Ground state of a quantum graph with one independent loop and five Dirichlet ends

The wires are AB, BC, EF, FG, FI, GJ, HJ, DO, EO, GO, JO of length 1; BD, DE, EH, HO of length 2. On each, the Hamiltonian is −d²/dx². At an end marked O, ψ = 0. At the vertices A to J, ψ is continuous and its outgoing slopes add up to zero. Bound the lowest level λ₁.

Bounds are rounded outwards (lower ones down, upper ones up), and the tabulated energies are rounded up. Gaps come from the printed bounds.

The total length is 19, and cutting AB, BC, BD or FI would isolate a part from O, so rearrangement onto an interval with one free end gives λ₁ ≥ π²/1444 ≥ 0.00683.

The torsion function w solves −w″ = 1. Its vertex values, named after the vertices, obey Σ(own − neighbour's)/ℓ = Σℓ/2, summed over a vertex's wires, of lengths ℓ:

2A − 2B = 1
−2A + 5B − 2C − D = 4
−2B + 2C = 1
−B + 4D − E = 5
−D + 6E − 2F − H = 6
−2E + 6F − 2G − 2I = 3
−2F + 6G − 2J = 3
−E + 4H − 2J = 5
−2F + 2I = 1
−2G − 2H + 6J = 3

So (A, B, C, D, E, F, G, H, I, J) = (3871, 3702, 3871, 1674, 1304, 1466, 952, 1190, 1635, 883)/338.

wire | ℓ | w, with x from the first end | maximum | ∫w | ∫w²
AB | 1 | 3871/338 − x²/2 | 11.453 at A | 11.286 | 127.396
BC | 1 | 1851/169 + x − x²/2 | 11.453 at C | 11.286 | 127.396
BD | 2 | 1851/169 − 2x − x²/2 | 10.95 at B | 16.572 | 143.360
DE | 2 | 837/169 + 153x/338 − x²/2 | 5.055 at x = 153/338 | 9.477 | 45.154
EF | 1 | 652/169 + 331x/338 − x²/2 | 4.337 at x = 331/338 | 4.181 | 17.501
EH | 2 | 652/169 + 281x/338 − x²/2 | 4.204 at x = 281/338 | 8.045 | 32.427
FG | 1 | 733/169 − 345x/338 − x²/2 | 4.337 at F | 3.660 | 13.592
FI | 1 | 733/169 + x − x²/2 | 4.837 at I | 4.671 | 21.837
GJ | 1 | 476/169 + 50x/169 − x²/2 | 2.860 at x = 50/169 | 2.798 | 7.833
HJ | 1 | 595/169 − 69x/169 − x²/2 | 3.521 at H | 3.150 | 9.992
DO | 1 | 837/169 − 1505x/338 − x²/2 | 4.953 at D | 2.560 | 8.597
EO | 1 | 652/169 − 1135x/338 − x²/2 | 3.858 at E | 2.012 | 5.291
GO | 1 | 476/169 − 783x/338 − x²/2 | 2.817 at G | 1.492 | 2.887
HO | 2 | 595/169 − 257x/338 − x²/2 | 3.521 at H | 4.187 | 10.877
JO | 1 | 883/338 − 357x/169 − x²/2 | 2.612 at J | 1.390 | 2.501

For a positive function, the least value of −w″/w is a lower bound (Barta), so λ₁ ≥ 1/max w ≥ 0.08731. As a trial state, w gives λ₁ ≤ ∫w/∫w² ≈ 86.77/576.6, at most 0.1505.

Grounding one more vertex (ψ = 0 there) gives a lowest level of at most λ₂. The new torsion function peaks at 4.510 for A, 4.409 for B, 4.510 for C, 13/2 for D, 61/6 for E, 10.89 for F, 11.19 for G, 11.15 for H, 11.17 for I and 11.27 for J. With B grounded it has A = 1/2, C = 1/2, D = 471/230, E = 367/115, F = 899/230, G = 302/115, H = 151/46, I = 507/115, J = 284/115 and peaks at I, so Barta gives λ₂ ≥ 0.226.

With more digits, the energy of w is 86.767/576.64 ≈ 0.15047, and its variance is 19/576.64 − 0.15047² ≈ 0.01031. Temple's bound is 0.15047 − 0.01031/(0.226 − 0.15047), so λ₁ ≥ 0.0139, no better than Barta's 0.08731. Each further step solves −v″ = w and replaces w by v. The table gives its energy and variance, and Temple's bound both with λ₂ ≥ 0.226 and with λ₂ ≥ 0.331, which an exact count of levels proves.

step | upper | variance | lower, with 0.226 | with 0.331 | smaller gap/upper | time so far
1 | 0.1505 | 0.01031 | 0.0139 | 0.0933 | 38% | <1 ms
2 | 0.1205 | 0.001005 | 0.1109 | 0.1157 | 4.0% | 3 ms
3 | 0.11638 | 0.000126 | 0.11523 | 0.11579 | 0.51% | 5 ms
4 | 0.1158656 | 1.54×10⁻⁵ | 0.115725 | 0.115794 | 0.062% | 7 ms